Ground state of 18 particles with the Coulomb repulsion 1/r in a 2D quartic trap

18 identical classical particles move in 2 dimensions, each with the energy U = ρ⁴/4 at distance ρ from the centre. Each of the 153 pairs adds v = 1/r, with r the straight-line distance. Enclose the lowest energy E₀ over all configurations.

Bounds, including the cost of any other n, are rounded outwards (lower ones down, upper ones up). Gaps come from the printed bounds.

The tangent in r² at r = 2.07 gives v ≥ 0.72463 − 0.056372r² (rounded outwards). As Σ_pairs r² ≤ 18 Σρ², each particle is left with U − 1.014696ρ² ≥ −1.0297, and E₀ ≥ 92.3. A regular 18-gon at ρ = 1.54 has the distances 0.535, 1.053, 1.54, 1.98, 2.359, 2.667, 2.894, 3.033, 3.08. Unrounded, they give v = 1.8697, 0.94929, 0.64935, 0.50511, 0.42383, 0.37490, 0.34551, 0.32968, 0.32468, with U = 1.406122, so E₀ ≤ 126.29.

The best of 600 numerical descents (one mirror line), with its particles grouped by ρ, and with distances and energies from the unrounded positions:
particles | ρ | azimuths φ (°) | nearest r | ΣU | Σv within
5 | 0.81 | 36 108 180 252 324 | 0.86 to 0.89 | 0.5350 | 8.5083
13 | 1.6 to 1.67 | 0 27 56 83 111 139 166 194 221 249 277 304 333 | 0.76 to 0.79 | 23.2814 | 44.2154
Pairs between rows add 42.5420. The total, verified and rounded up, gives E₀ ≤ 119.083.

Let K(x, x′) = Σ_m K_m(ρ, ρ′) cos m(φ − φ′). If each K_m is a positive semidefinite form in a few functions of ρ, then Σ_ij K, with i = j included, is a sum of squares. Subtracting it and sharing the one-body terms among the pairs gives E₀ ≥ 153 min [v − 2K(x, x′) + W(x) + W(x′)] with W = [U − K(x, x)]/17. With functions adapted to the trial configuration above, a semidefinite program picks K at sampled positions, and the minimum is then bounded rigorously on small cells, and far out by the growth of U. Its dual, the relaxed optimum, is a pair distribution that no configuration need have. The table gives its (uncertified) particle count and mean ρ in zones cut midway between the rows above. Gaps are relative to 18a|v′(a)| = 23.2, with a = 0.776 the median nearest distance.
functions for m = 0, 1, … | relaxed optimum | lower bound | gap | seconds
3 2 1 1 | 0.99 at 0.39, 17.01 at 1.51 | 109.85 | 40% | 6.1
4 2 2 2 1 1 1 | 1.9 at 0.45, 16.1 at 1.51 | 115.38 | 16% | 7.8
5 4 3 3 2 2 2 1 1 1 | 3.9 at 0.72, 14.1 at 1.6 | 118.440 | 2.8% | 8.9
7 6 5 5 4 4 3 3 2 2 2 1 1 1 | 5.18 at 0.83, 12.82 at 1.64 | 119.048 | 0.15% | 17
9 8 7 7 6 6 5 5 5 4 4 3 3 2 2 2 2 1 1 1 | 5.11 at 0.82, 12.89 at 1.64 | 119.065 | 0.078% | 23

A harmonic costs nothing on a thin ring where its own sum vanishes. On the trial's largest row, the unrounded angles give Σ_ij cos m(φ − φ′) = 0, 3×10⁻⁷, 0.0002, 0, 0.03, 1×10⁻⁷, 4×10⁻⁷, 0.08, 2×10⁻⁹, 0.002, 3×10⁻⁵, 8×10⁻⁸, 168.57, 1×10⁻⁷ for m = 1 to 14. Most of the best kernel's gap of 0.018 is lost in passing from sampled positions to whole cells.

The number n of particles with ρ < 1.1875 is 5 in the trial and 5.11 in the best kernel's relaxed optimum. Once n is fixed, pairs with two, one or no particles there can have separate minima. For n = 5 a new kernel gives 10 × 0.769257 + 65 × 0.777979 + 78 × 0.779541 ≥ 119.065. One more kernel is made for n = 0 to 4 together and one for n = 6 to 18 together (90 s in all), and each n takes the best bound from any kernel, the earlier ones included:
n | E, at least
0 to 2 | 119.500
3 | 119.368
4 | 119.213
5 | 119.065
6 | 119.148
7 | 119.319
8 to 18 | 119.488
Every ground state thus has n = 5, and any other n costs at least 0.065 more. In all, 119.065 ≤ E₀ ≤ 119.083, a gap of 0.078% against the tangent's 115%.